Two qubits with ZZ coupling, and one mode with anisotropic coupling

With Pauli matrices X, Y, Z and an untruncated oscillator a, in units of a's quantum,
H = 0.5Z₁ + Z₂ − 0.5Z₁Z₂ + a†a + [(X₁ + 0.5iY₁ + 0.5X₂ + 0.25iY₂)a† + h.c.].
Bound the ground energy E from below, by sums of squares and by constraints on the ground state's moments.

Bounds are rounded outwards (lower ones down, upper ones up). Gaps and percentages come from the printed numbers, unless stated otherwise.

H is real and commutes with Z₁Z₂(−1)^(a†a). A Ritz state with up to 16 quanta gives E ≤ −3.01968318, which is S ≈ 1.02 below the uncoupled level at −2.000. Dropping the square A†A with A = X₁ + 0.5iY₁ + 0.5X₂ + 0.25iY₂ + a leaves −1.5625 + 1.5Z₁ + 1.25Z₂ − X₁X₂ − 0.25Y₁Y₂ − 0.5Z₁Z₂, so E ≥ −4.9130, a gap of 1.9 S.

Any other squares A†A may be dropped too, if what remains acts on the qubits alone. Letting A combine a, a† and qubit operators of the same symmetry gives −3.2929, closing 86% of that gap. Further terms in A, the best pair first, with the runners-up in brackets:
Z₁a and Z₁a†: −3.0858, 97% closed (in their place, the pair with Z₁Z₂a would reach about −3.1705 and that with X₁X₂a −3.2031).
X₁X₂a and X₁X₂a†: −3.0421, 99% closed (in their place, the pair with iY₁X₂a would reach about −3.0421 and that with iX₁Y₂a −3.0831).
Y₁Y₂a and Y₁Y₂a†: −3.0270, 99.6% closed (in their place, the pair with Z₁Z₂a would reach about −3.0271 and that with iX₁Y₂a −3.0296).

Pruned and rounded, such a certificate is H = R + Σ Qᵢⱼvᵢ†vⱼ, with Q positive semidefinite and given by its lower triangle:
v = (X₁, iY₁, X₂, iY₂, X₁Z₂, iZ₁Y₂, a, a†, Z₁a, Z₁a†),
Q = [0.995; −0.443, 0.296; 0.496, −0.143, 0.367; −0.343, 0.141, −0.311, 0.425; 0.071, −0.037, 0.13, −0.255, 0.182; 0.1, −0.047, 0.019, 0.035, −0.045, 0.027; 0.571, −0.103, 0.325, −0.024, −0.113, 0.098, 0.686; 0.339, −0.203, 0.175, −0.223, 0.113, 0.01, 0.042, 0.186; 0.164, −0.077, 0.065, −0.023, −0.014, 0.024, 0.11, 0.045, 0.032; −0.236, 0.167, −0.065, 0.065, −0.014, −0.027, −0.045, −0.11, −0.042, 0.096].
Expanding reproduces H's terms with oscillators, for example:
X₁a: 0.571 + 0.339 − 0.077 + 0.167 = 1
iY₁a: −0.164 − 0.236 + 0.103 − 0.203 = −0.5
X₂a: 0.325 + 0.175 = 0.5
iY₂a: 0.024 − 0.223 − 0.024 − 0.027 = −0.25
a†a: 0.686 + 0.186 + 0.032 + 0.096 = 1
X₁Z₂a: −0.113 + 0.113 = 0
iY₁Z₂a: 0.014 − 0.014 = 0
Z₁X₂a: 0.065 − 0.065 = 0
iZ₁Y₂a: 0.023 + 0.065 − 0.098 + 0.01 = 0
a²: 0.042 − 0.042 = 0
What remains is R = −2.574 − 0.236(Z₁ − Z₂) − 0.482(X₁X₂ + Y₁Y₂) − 0.536Z₁Z₂, whose lowest eigenvalue gives E ≥ −3.112. This short version closes 95% of the first gap.

Allowing every A that is linear in the oscillator is the same as minimizing ⟨H⟩ over moments of degree 2 with all ⟨A†A⟩ ≥ 0, and gives −3.0257. An eigenstate also has ⟨[H, O]⟩ = 0, which that optimum violates. Of the most violated cases, these four gain most, with shares from unrounded bounds:
[H, X₁a] = −1 + 0.5Z₁ − 0.5X₁X₂ − 0.25iX₁Y₂ − X₁a + iY₁a − iY₁Z₂a − Z₁a² + Z₁a†a has the mean 0.021. Imposed alone, it closes 4.5% of what is left.
[H, X₂a] = −0.5 + 0.25Z₂ − X₁X₂ − 0.5iY₁X₂ − X₂a + 2iY₂a − iZ₁Y₂a − 0.5(Z₂a² − Z₂a†a) has the mean −0.018. Imposed alone, it closes 2.6% of what is left.
[H, X₁Z₂a] = −Z₂ − 0.25X₁X₂ − 0.5iX₁Y₂ + 0.5Z₁Z₂ − iY₁a − X₁Z₂a + iY₁Z₂a + 0.5(X₁X₂a² − X₁X₂a†a) − i(X₁Y₂a² + X₁Y₂a†a) − Z₁Z₂a² + Z₁Z₂a†a has the mean −0.011. Imposed alone, it closes under 1% of what is left.
[H, iY₁Z₂a] = 0.5Z₂ − 0.25iY₁X₂ + 0.5Y₁Y₂ − Z₁Z₂ − X₁a + X₁Z₂a − iY₁Z₂a + 0.5i(Y₁X₂a² − Y₁X₂a†a) + Y₁Y₂a² + Y₁Y₂a†a − 2(Z₁Z₂a² + Z₁Z₂a†a) has the mean −0.021. Imposed alone, it closes under 1% of what is left.
A ground state has ⟨O†[H, O]⟩ ≥ 0 as well, since O cannot lower its energy. One case limits the fourth moment:
O = a²: ⟨2X₁a†²a + iY₁a†²a + X₂a†²a + 0.5iY₂a†²a + 2a†²a²⟩ ≤ 0.

In the table O runs over the products whose commutator fits the degree, and ⟨Oᵢ†[H, Oⱼ]⟩ is a positive matrix.
constraints | moments | lower bound | gap/S | time
degree 2: squares | 27 | −3.0257 | 0.0059 | 10 ms
and [H, O] | 27 | −3.0211 | 0.0014 | 20 ms
and O†[H, O] | 27 | −3.0211 | 0.0014 | 30 ms
degree 4: squares alone | 65 | −3.0257 | 0.0059 | 40 ms
and O†[H, O] for O = a² | 65 | −3.0248 | 0.0050 | 30 ms
and [H, O] | 65 | −3.02015 | 4.6e-4 | 30 ms
and O†[H, O] | 65 | −3.01968320* | 2.0e-8 | 0.2 s
*Proved, but the solver was too inaccurate to tell whether these constraints give more.
Squares of degree 4 alone gain nothing, as their quartic terms cannot cancel. The solver's residuals are bounded with the ground state's ‖aᵏψ‖ ≤ 2.25ᵏ, which follows from taking those powers for O. Maximizing ⟨H⟩ under the last row's constraints gives E ≤ −3.019662 with no trial state.

With ⟨H⟩ held below the Ritz bound, the sixth row encloses these moments of the equal mixture of ground states:
moment | first row's optimum (uncertified) | proved
⟨Z₁⟩ | −0.482 | [−0.503, −0.496]
⟨Z₂⟩ | −0.759 | [−0.766, −0.761]
⟨Z₁Z₂⟩ | 0.434 | [0.450, 0.458]
⟨X₁a⟩ | −0.913 | [−0.87, −0.85]
⟨iY₁a⟩ | 0.200 | [0.200, 0.205]
⟨X₂a⟩ | −0.703 | [−0.68, −0.66]
⟨iY₂a⟩ | 0.160 | [0.158, 0.160]
⟨a²⟩ | 1.124 | [1.04, 1.07]
⟨a†a⟩ | 0.999 | [0.87, 0.91]